N-representability conditions along a potential curve: starting from 6 electrons in 5 orbitals of the molecule OC[SiH2]O

We compare three geometries.
A. The molecule CH₆O₂Si (SMILES OC[SiH2]O, with its heavy atoms numbered from the left). Bond lengths in Å: C–Si 1.91; C–H6 1.10.
B. The molecule CH₆O₂Si, with its C–Si bond stretched from 1.91 to 2.55 Å. Bond lengths in Å: C–H6 1.10.
C. The molecule CH₆O₂Si, with its C–Si bond stretched from 1.91 to 4.30 Å. Bond lengths in Å: C–H6 1.10.

We keep 6 electrons in 5 atom-centred combinations of RHF/6-31G orbitals, and freeze the other 36. They are 1 = sp(C→H6), 2 = s(H6), 3 = sp(O4), 4 = sp(C→Si), 5 = sp(Si→C).

H = Σ h_pq E_pq + ½ Σ (pq|rs)(E_pq E_rs − δ_qr E_ps), where E_pq = a_p†a_q + b_p†b_q, and a and b annihilate up and down electrons. Our bounds are for this finite model, defined by these rounded integrals, with h_pq = h_qp, (pq|rs) = (qp|rs) = (rs|pq) and all others zero. Repulsion integrals under 4 were replaced by their mean field. All energies are in millihartree. H leaves out the nuclear repulsion and the frozen electrons' energy, which change with the geometry, so only the gaps can be compared between geometries. Each integral is given at A/B/C.
h11 = −2286/−2121/−1906, h22 = −1817/−1716/−1567, h33 = −2219/−2163/−2051, h44 = −2325/−2058/−1722, h55 = −1733/−1584/−1258, h12 = −414/−425/−431, h13 = 2/3/2, h14 = −149/−131/−82, h15 = −64/−23/2, h23 = −7/−3/0, h24 = −56/−32/11, h25 = −57/−28/−7, h34 = −6/−9/−9, h35 = 74/73/78, h45 = −322/−138/−2
(11|11) = 795/803/810, (11|22) = 489/491/492, (11|33) = 165/141/99, (11|44) = 613/581/550, (11|55) = 305/247/149, (22|22) = 811/810/810, (22|33) = 148/128/91, (22|44) = 357/348/336, (22|55) = 228/193/128, (33|33) = 870/876/881, (33|44) = 189/164/117, (33|55) = 264/252/238, (44|44) = 729/654/573, (44|55) = 380/305/175, (55|55) = 466/441/384
(12|12) = 14/14/13, (14|14) = 62/58/54, (15|15) = 5/0/0, (24|24) = 6/7/7, (45|45) = 16/10/4
(11|12) = 0/5/7, (11|14) = 26/21/12, (11|15) = 21/10/0, (11|24) = 10/4/0, (11|34) = −5/−6/−5, (11|45) = 0/−9/−11, (22|12) = 25/25/24, (22|14) = 20/14/0, (22|15) = 16/8/0, (22|24) = −15/−26/−32, (22|25) = 0/−7/−7, (22|45) = 5/0/0, (33|14) = 7/6/0, (33|24) = 4/0/0, (33|34) = −8/−7/−6, (33|35) = 11/6/0, (33|45) = −10/−13/−15, (44|12) = −19/−15/−11, (44|14) = 25/28/25, (44|15) = 7/0/0, (44|24) = 23/20/16, (44|34) = −5/−5/−4, (44|45) = 21/7/−4, (55|14) = 14/13/6, (55|15) = −8/−4/0, (55|24) = 11/10/5, (55|25) = −5/0/0, (55|35) = 0/0/−4, (55|45) = 32/15/0
(12|14) = 6/4/0, (12|24) = 0/0/−4, (14|15) = 0/−4/0, (14|24) = −4/0/0, (14|45) = 5/0/0

We want one set of conditions that bounds the energy E of the lowest singlet well at all three geometries. Which are needed where? The variational 2-RDM (two-electron reduced density matrix) lower bound, or bootstrap, is a semidefinite program. Its unknowns are the one- and two-body moments (expectation values), and it minimizes ⟨H⟩ under conditions that the true state meets. The moments that it finds, the minimizer, need not be those of any state. They can be taken real, and averaged over spin rotations. We start with the sum rules ⟨N⟩ = 6, ⟨E_pq N⟩ = 6⟨E_pq⟩ and ⟨S²⟩ = 0, and with ⟨O†O⟩ ≥ 0 for every O that removes two electrons (the P condition), adds two (Q) or moves one (G). At each step we try further conditions, going on to larger ones, up to a limit, if none gains much. We shortlist them by their results, and from that list keep the cheapest that lowers the largest gap at least three quarters as much as the best.

For orbital 1, say, α1 = a1†a1, β1 = b1†b1, α1′ = 1 − α1, n1 = E11, q1 = n1 − 1, S1 is its spin, and s1 projects on single occupation. Numbers are computed in floating point unless they are called proved. Proved bounds are rounded outwards. Unproved energies and gains can be off by 1 in their last digit, as we round them so that they add up. Working uses the printed numbers, an expectation value given without working uses the unrounded moments, and a 0 may be a small number rounded.

The upper bounds come from trial states. Their main configurations are given as the number of electrons in each orbital, with their weights rounded down.
At A, the lowest singlet eigenvector is at −9114.092, with 11211 30.1%, 11220 21.4%, 20211 14.2%, 20220 8.5%, 02211 7.4%, 02220 6.4%.
At B, the lowest singlet eigenvector is at −8372.768, with 11211 36.0%, 20211 16.6%, 11220 15.1%, 02211 9.1%, 20220 5.7%, 11202 5.1%.
At C, the lowest singlet eigenvector is at −7531.367, with 11211 51.1%, 20211 23.1%, 02211 13.3%, 11220 3.3%, 11202 1.5%, 11112 1.5%.

Step 1. P, Q and G leave gaps of 0.795, 1.099 and 1.337.

We look at A. We show a few of the moments, rounded, in units of 10⁻⁵. We mostly pick ones that differ a lot from the trial state's, or that a test below depends on.
moment | meaning | trial state | minimizer
S1·S2 | spin correlation of sp(C→H6) and s(H6) | −43567 | −43786
S1·S4 | spin correlation of sp(C→H6) and sp(C→Si) | 888 | 1220
S1·S5 | spin correlation of sp(C→H6) and sp(Si→C) | −970 | −1254
S2·S4 | spin correlation of s(H6) and sp(C→Si) | −986 | −1266
S2·S5 | spin correlation of s(H6) and sp(Si→C) | 879 | 1186
E54² | a pair from sp(C→Si) to sp(Si→C) | 36608 | 36296
E41E42 | electrons from sp(C→H6) to sp(C→Si) and from s(H6) to sp(C→Si) | 559 | 1181
Against the trial state, the minimizer changes the terms of H that move no electrons by −1.67. Among the others, it saves most on moving a pair from sp(C→Si) to sp(Si→C) (−0.05), then two electrons from sp(C→H6) and s(H6) to sp(C→Si) (−0.05), then an electron from s(H6) to sp(Si→C) (−0.04).

To find the numbered tests, we scan thousands of simple inequalities at the minimizer, and pick a few that it breaks, favouring short ones with a large estimated gain.

Erdahl's T1 condition is ⟨O†O + OO†⟩ ≥ 0 for any sum O of products of three annihilators. The three-body terms cancel.
(1) This tests the amplitude for moving an electron from sp(C→Si) to sp(Si→C) with the T1 operators u = a1a2b5, v = a1a2b4 and w = a1b2a5, writing (u,v) for ⟨u†v + vu†⟩.
(u,u) = ⟨α1α2β5 + α1′α2′β5′⟩ = ⟨1 − α1 − α2 − β5 + α1α2 + α1β5 + α2β5⟩ = 46
(v,v) = ⟨α1α2β4 + α1′α2′β4′⟩ = ⟨1 − α1 − α2 − β4 + α1α2 + α1β4 + α2β4⟩ = 31
(w,w) = ⟨α1β2α5 + α1′β2′α5′⟩ = ⟨1 − α1 − β2 − α5 + α1β2 + α1α5 + β2α5⟩ = 28400
(u,v) = ⟨−b5†b4 + b5†b4α1 + b5†b4α2⟩ = −35
(u,w) = ⟨−a2†b5†b2a5⟩ = 791
(v,w) = ⟨−a5†b2†b4a2⟩ = 272
For O = 20u + 19v − w, (O,O) = 400(46) + 361(31) + 28400 + 760(−35) − 40(791) − 38(272) = −10585, which is impossible. The trial state gives 22537. Mixing in 10585/33122 ≈ 32% of the trial state would repair it, so alone it can close at most that much of the gap.

We look at B. The unit is now 10⁻⁴.
moment | meaning | trial state | minimizer
S1·S2 | spin correlation of sp(C→H6) and s(H6) | −4354 | −4382
S1·S4 | spin correlation of sp(C→H6) and sp(C→Si) | 131 | 173
S2·S5 | spin correlation of s(H6) and sp(Si→C) | 123 | 165
E41² | a pair from sp(C→H6) to sp(C→Si) | −62 | −109
E21E41 | electrons from sp(C→H6) to s(H6) and from sp(C→H6) to sp(C→Si) | 166 | 120
Against the trial state, the minimizer changes the terms of H that move no electrons by −2.03. Among the others, it saves most on moving a pair from sp(C→H6) to sp(C→Si) (−0.28).

(2) This tests the amplitude for moving two electrons from s(H6) and sp(C→Si) to sp(C→H6) and sp(Si→C) with the T1 operators u = a1a2b4, v = a1b1a5 and w = a1b2a4.
(u,u) = ⟨α1α2β4 + α1′α2′β4′⟩ = ⟨1 − α1 − α2 − β4 + α1α2 + α1β4 + α2β4⟩ = 1
(v,v) = ⟨α1β1α5 + α1′β1′α5′⟩ = ⟨1 − α1 − β1 − α5 + α1β1 + α1α5 + β1α5⟩ = 2147
(w,w) = ⟨α1β2α4 + α1′β2′α4′⟩ = ⟨1 − α1 − β2 − α4 + α1β2 + α1α4 + β2α4⟩ = 3038
(u,v) = ⟨−a5†b1†b4a2⟩ = −72
(u,w) = ⟨−a2†b4†b2a4⟩ = −116
(v,w) = ⟨a5†b1†b2a4⟩ = 2408
For O = 11u − v + w, (O,O) = 121(1) + 2147 + 3038 − 22(−72) + 22(−116) − 2(2408) = −478, which is impossible. The trial state gives 223. So alone it can close at most 478/701 ≈ 68% of the gap.

We look at C.
moment | meaning | trial state | minimizer
S1·S2 | spin correlation of sp(C→H6) and s(H6) | −4341 | −4377
S1·S4 | spin correlation of sp(C→H6) and sp(C→Si) | 178 | 309
S2·S5 | spin correlation of s(H6) and sp(Si→C) | 148 | 277
E54 | an electron from sp(C→Si) to sp(Si→C) | 5531 | 5529
E41² | a pair from sp(C→H6) to sp(C→Si) | 15 | −2
Against the trial state, the minimizer changes the terms of H that move no electrons by −2.65. Among the others, it saves most on moving a pair from sp(C→H6) to sp(C→Si) (−0.09), then an electron from sp(C→Si) to sp(Si→C) (−0.09).

(3) This tests the spins and occupations of sp(C→H6), s(H6) and sp(C→Si) with the T1 operators u = a1a2b4, v = a1a5b5 and w = b1a2a4.
(u,u) = ⟨α1α2β4 + α1′α2′β4′⟩ = ⟨1 − α1 − α2 − β4 + α1α2 + α1β4 + α2β4⟩ = 0
(v,v) = ⟨α1α5β5 + α1′α5′β5′⟩ = ⟨1 − α1 − α5 − β5 + α1α5 + α1β5 + α5β5⟩ = 608
(w,w) = ⟨β1α2α4 + β1′α2′α4′⟩ = ⟨1 − β1 − α2 − α4 + β1α2 + β1α4 + α2α4⟩ = 2712
(u,v) = ⟨a5†b5†b4a2⟩ = −24
(u,w) = ⟨−a1†b4†b1a4⟩ = 206
(v,w) = 0
For O = 20u + v − w, (O,O) = 400(0) + 608 + 2712 + 40(−24) − 40(206) − 2(0) = −5880, which is impossible. The trial state gives 514.

T2 is like T1, but for products of a creator followed by two annihilators. Braces limit O to some orbitals. Three sets in braces give the orbitals for each of O's three factors.
A condition's cost is its number of Lagrange multipliers: one for an equation or inequality, and r(r + 1)/2 for each spin block with r rows, which makes 1000 for P, Q and G. Its gain is the rise in the bound when we add it and solve again.
To search for good orbitals for a type of condition, we estimate the gains of many choices at one geometry, solve with up to three of the most promising, and list the best at that geometry. Other candidates may just take the orbitals of a numbered test. In all we solve with 16 conditions, and list 9.
condition | cost | gain at A | gain at B | gain at C | largest gap
(1) alone | 1 | 0.021 | 0.019 | 0.000 | 1.337
(2) alone | 1 | 0.000 | 0.186 | 0.203 | 1.134
(3) alone | 1 | 0.000 | 0.033 | 0.670 | 1.066
T1 on {1}{1,2}{4,5} | 24 | 0.095 | 0.279 | 0.580 | 0.820
T1 on {1}{2,5}{4,5} | 34 | 0.126 | 0.268 | 0.696 | 0.831
T1 on {1,2,4} | 37 | 0.181 | 0.308 | 0.847 | 0.791
T2 on {1,2} | 39 | 0.000 | 0.000 | 0.000 | 1.337
T2 on {1,4,5}†{1,2}{1,2} | 84 | 0.156 | 0.286 | 0.472 | 0.865
T2 on {1,3,5}†{1}{2,4} | 99 | 0.011 | 0.231 | 0.568 | 0.868
We keep T1 on {1}{1,2}{4,5}, and the gaps become 0.700, 0.820 and 0.757.

Step 2. The largest gap is at B.
moment | meaning | trial state | minimizer
q2q4 | excess electrons in s(H6) times excess electrons in sp(C→Si) | 97 | 133
q2q5 | excess electrons in s(H6) times excess electrons in sp(Si→C) | −125 | −159
E41 | an electron from sp(C→H6) to sp(C→Si) | 228 | 271
E51 | an electron from sp(C→H6) to sp(Si→C) | −114 | −130
E21E52 | electrons from sp(C→H6) to s(H6) and from s(H6) to sp(Si→C) | −220 | −273

(4) This tests the amplitude for moving an electron from sp(C→H6) to sp(Si→C) with the T1 operators u = a1b1a2, v = a1a2b5 and w = a1b2a5.
(u,u) = ⟨α1β1α2 + α1′β1′α2′⟩ = ⟨1 − α1 − β1 − α2 + α1β1 + α1α2 + β1α2⟩ = 4
(v,v) = ⟨α1α2β5 + α1′α2′β5′⟩ = ⟨1 − α1 − α2 − β5 + α1α2 + α1β5 + α2β5⟩ = 4
(w,w) = ⟨α1β2α5 + α1′β2′α5′⟩ = ⟨1 − α1 − β2 − α5 + α1β2 + α1α5 + β2α5⟩ = 2823
(u,v) = ⟨b5†b1 − b5†b1α1 − b5†b1α2⟩ = 3
(u,w) = ⟨a5†b2†b1a2⟩ = −98
(v,w) = ⟨−a2†b5†b2a5⟩ = 87
For O = 16u − 16v + w, (O,O) = 256(4) + 256(4) + 2823 − 512(3) + 32(−98) − 32(87) = −2585, which is impossible. The trial state gives 1192.

T2′ extends T2 by letting each of its two squares add its own single annihilators, on any of the same orbitals, to O. We can ask that a few orbitals have a positive reduced density matrix, with only the electron numbers and spins that the other orbitals can complete. Its higher moments are new unknowns, shared with any other condition on those orbitals.
We solve with 12 conditions, and list 6.
condition | cost | gain at A | gain at B | gain at C | largest gap
T1 on {1,2,5} | 37 | 0.034 | 0.163 | 0.035 | 0.722
T2 on {1,2} | 39 | 0.003 | 0.000 | 0.000 | 0.820
(4) for every choice of orbitals | 60 | 0.000 | 0.076 | 0.000 | 0.757
density matrix of {1,2,5} | 91 | 0.381 | 0.421 | 0.219 | 0.538
T2′ on {1,2}†{2}{1,4} | 115 | 0.003 | 0.000 | 0.011 | 0.820
T2′ on {1,2,5}†{2}{1,2} | 126 | 0.008 | 0.079 | 0.001 | 0.756
We keep the density matrix of {1,2,5}, and the gaps become 0.319, 0.399 and 0.538.

Step 3. The largest gap is at C.
moment | meaning | trial state | minimizer
s1 | sp(C→H6) singly occupied | 5812 | 5814
S1·S4 | spin correlation of sp(C→H6) and sp(C→Si) | 178 | 190
S2·S4 | spin correlation of s(H6) and sp(C→Si) | −188 | −199
E54 | an electron from sp(C→Si) to sp(Si→C) | 5531 | 5571
E42q1 | an electron from s(H6) to sp(C→Si), times excess electrons in sp(C→H6) | −382 | −402

(5) This tests the amplitude for moving an electron from s(H6) to sp(C→Si) with the T1 operators u = a1b1a2, v = a1b1a4 and w = a2a4b4.
(u,u) = ⟨α1β1α2 + α1′β1′α2′⟩ = ⟨1 − α1 − β1 − α2 + α1β1 + α1α2 + β1α2⟩ = 19
(v,v) = ⟨α1β1α4 + α1′β1′α4′⟩ = ⟨1 − α1 − β1 − α4 + α1β1 + α1α4 + β1α4⟩ = 2039
(w,w) = ⟨α2α4β4 + α2′α4′β4′⟩ = ⟨1 − α2 − α4 − β4 + α2α4 + α2β4 + α4β4⟩ = 524
(u,v) = ⟨−a4†a2 + a4†a2α1 + a4†a2β1⟩ = −201
(u,w) = ⟨a4†b4†b1a1⟩ = −3
(v,w) = ⟨−a2†b4†b1a1⟩ = −199
For O = 20u + 2v + w, (O,O) = 400(19) + 4(2039) + 524 + 80(−201) + 40(−3) + 4(−199) = −716, which is impossible. The trial state gives 400.

Doublet or quartet limits O to that spin.
We solve with 19 conditions, and list 9.
condition | cost | gain at A | gain at B | gain at C | largest gap
(5) with any coefficients | 6 | 0.000 | 0.000 | 0.045 | 0.493
quartet T2 on {2,4}†{1,4}{2,4} | 21 | 0.000 | 0.007 | 0.033 | 0.505
T1 on {1,2,4} | 37 | 0.004 | 0.005 | 0.095 | 0.443
T2 on {1,2} | 39 | 0.000 | 0.000 | 0.000 | 0.538
quartet T2 on {1,2,4,5}†{1,4}{2,4} | 78 | 0.071 | 0.081 | 0.229 | 0.318
T2 on {2,4,5}†{1}{2,4} | 99 | 0.000 | 0.008 | 0.043 | 0.495
T1 on {1,2,4,5} | 220 | 0.200 | 0.202 | 0.385 | 0.197
T2 on {1,2,4,5}†{1}{1,2,4} | 246 | 0.012 | 0.009 | 0.099 | 0.439
density matrices of {1,2,4}, {1,4,5} and {2,4,5} | 273 | 0.254 | 0.296 | 0.474 | 0.103
We keep T1 on {1,2,4,5}, and the gaps become 0.119, 0.197 and 0.153.

Step 4. The largest gap is at B. The unit is now 10⁻⁵.
moment | meaning | trial state | minimizer
q2q4 | excess electrons in s(H6) times excess electrons in sp(C→Si) | 972 | 1101
S1·S4 | spin correlation of sp(C→H6) and sp(C→Si) | 1308 | 1369
S2·S4 | spin correlation of s(H6) and sp(C→Si) | −1383 | −1444
E43 | an electron from sp(O4) to sp(C→Si) | 15334 | 15410
E53 | an electron from sp(O4) to sp(Si→C) | −19138 | −19228

We solve with 8 conditions, and list 6.
condition | cost | gain at A | gain at B | gain at C | largest gap
quartet T2 on {1,2,4,5}†{1,5}{2,5} | 78 | 0.001 | 0.002 | 0.000 | 0.195
T1 on {1,2,3,4} | 220 | 0.007 | 0.002 | 0.000 | 0.195
T1 on {2,3,4,5} | 220 | 0.000 | 0.001 | 0.002 | 0.196
T2′ on {3,4,5}†{1,2}{1,2} | 259 | 0.000 | 0.001 | 0.000 | 0.196
quartet T2 on {1,3,4,5}†{1,4,5}{2,4,5} | 300 | 0.047 | 0.089 | 0.057 | 0.108
all of T1 | 875 | 0.076 | 0.137 | 0.102 | 0.060
We keep all of T1, and the gaps become 0.043, 0.060 and 0.051.

The non-parallelity error, the largest gap less the smallest, has gone from 0.542 to 0.017. For comparison, P, Q and G would leave 0.050, 0.065 and 0.052 with all of T1 at a cost of 875, or 0.002, 0.001 and 0.001 with all of T2′ at a cost of 10455.

For the conditions that we kept, the Lagrange multipliers write H as a constant plus terms with nonnegative expectation values (a sum-of-squares certificate, too long to print). Rounding them and the trial states, checking in exact arithmetic and rounding the result outwards proves −9114.136 ≤ E(A) ≤ −9114.092, −8372.829 ≤ E(B) ≤ −8372.767 and −7531.418 ≤ E(C) ≤ −7531.366.
Evaluating the certificate in the trial state shows where the remaining gap at B is, rounded so as to add up: 0.002 in P, 0.009 in Q, 0.034 in G, 0.002 in the density matrix of {1,2,5} and 0.013 in all of T1. The other conditions have under 0.001 each.